Hydrogen in a spherical cavity with a screening cloud and a Robin wall: Temple and Lehmann bounds

In atomic units, H = −½∇² − 1/r + 0.1875 − (1/1024)r² acts in the 3D continuum region r < 8, with ∂ψ/∂r = −0.25ψ at r = 8. The terms after the first two are the potential of a uniform cloud of charge −1 that fills the ball. Enclose E, the lowest level with ℓ = 1. Levels are counted within that sector.

Bounds, including intermediate ones, are rounded outwards (lower ones down, upper ones up). Gaps and percentages come from the printed numbers.

If E < ρ ≤ E₂, the second level, then (H − E)(H − ρ) ≥ 0. That gives Temple's E ≥ ⟨H⟩ − variance/(ρ − ⟨H⟩) whenever ⟨H⟩ < ρ. A polynomial with one node whose local energy Hψ/ψ is proved to exceed 0.189 shows that E₂ does too. Rounding down, take ρ = 0.18.

Put r = 8x and write the radial function as r f(x). On 0 < x < 1,
  Hf = [−x f″ − 4f′ − (16 − 24x + 8x³)f]/(128x).
The measure is x⁴ dx, and f needs f′(1) = −3f(1). The first three basis functions are
  f₁ = 4 − 3x,  Hf₁ = −(13/32)/x + 9/8 − (9/16)x − (1/4)x² + (3/16)x³
  f₂ = 5x − 4x²,  Hf₂ = −(5/32)/x − 5/16 + (23/16)x − (3/4)x² − (5/16)x³ + (1/4)x⁴
  f₃ = 6x² − 5x³,  Hf₃ = −15/32 − (3/64)x + (7/4)x² − (15/16)x³ − (3/8)x⁴ + (5/16)x⁵
i, j | ⟨fᵢ, fⱼ⟩ | ⟨fᵢ, Hfⱼ⟩ | ⟨Hfᵢ, Hfⱼ⟩
1, 1 | 17/35 | 13/560 | 7963/3548160
1, 2 | 17/42 | 229/10080 | 439/168960
2, 2 | 22/63 | 67/2772 | 52769/15375360
1, 3 | 29/84 | 197/9240 | 11087/4193280
2, 3 | 11/36 | 305/12672 | 8221/2096640
3, 3 | 3/11 | 9661/384384 | 910843/184504320

Alone, f₁ has ⟨H⟩ = 13/272 ≈ 0.0478 and variance 0.002336. Subtracting 0.002336/0.1322 ≈ 0.0177 gives E ≥ 0.0301.
The 2×2 secular equation 6462720ε² − 1626720ε + 50269 = 0 has roots 0.036072 and 0.21564 (rounded up), so E ≤ 0.036072. Lehmann's vector, which maximizes the Temple bound, is near
  f = 7f₁ − f₂ = 28 − 26x + 4x²,
  Hf = −(43/16)/x + 131/16 − (43/8)x − x² + (13/8)x³ − (1/4)x⁴,
with ⟨H⟩ = 23385/512336 ≈ 0.0456 and variance 0.002084. Subtracting 0.002084/0.1344 ≈ 0.0155 gives E ≥ 0.0301.
The 3×3 secular equation ε³ − 0.799883ε² + 0.135010ε − 0.00358349 ≈ 0 has roots 0.032573, 0.19085 and 0.57647 (rounded up), so E ≤ 0.032573. Lehmann's vector is near
  f = 3f₁ − 2f₂ + f₃ = 12 − 19x + 14x² − 5x³,
  Hf = −(29/32)/x + 113/32 − (295/64)x + (5/2)x² + (1/4)x³ − (7/8)x⁴ + (5/16)x⁵,
with ⟨H⟩ ≈ 0.04416 and variance 0.001918. Subtracting 0.001918/0.1358 ≈ 0.01412 gives E ≥ 0.0300.

More polynomials close the gap, which is given relative to Δ = E₂ − E ≈ 0.158:
functions | Ritz upper | Temple with Ritz's vector | Lehmann lower | gap/Δ | seconds
1 | 0.048 | 0.030 | 0.030 | 0.11 | 0.002
2 | 0.0361 | 0.0228 | 0.0301 | 0.038 | 0.003
3 | 0.0326 | 0.0283 | 0.0301 | 0.016 | 0.003
4 | 0.03208 | 0.03147 | 0.03153 | 0.0035 | 0.004
6 | 0.0320311 | 0.0320289 | 0.0320292 | 1.2e-5 | 0.008
8 | 0.03203099052 | 0.03203098939 | 0.03203098969 | 5.3e-9 | 0.01

At ρ = 0.18, raising the lower bound from 0.0301 to 0.03203098969 closes 77% of the 3-function gap.

The sector's lowest level of H + gr² is concave in g, with slope ⟨r²⟩. Local-energy bounds put it above 0.034805 at g = 0.0001, above 0.029222 at g = −0.0001 and below 0.032031 at g = 0. The two chords give 27.74 ≤ ⟨r²⟩ ≤ 28.09.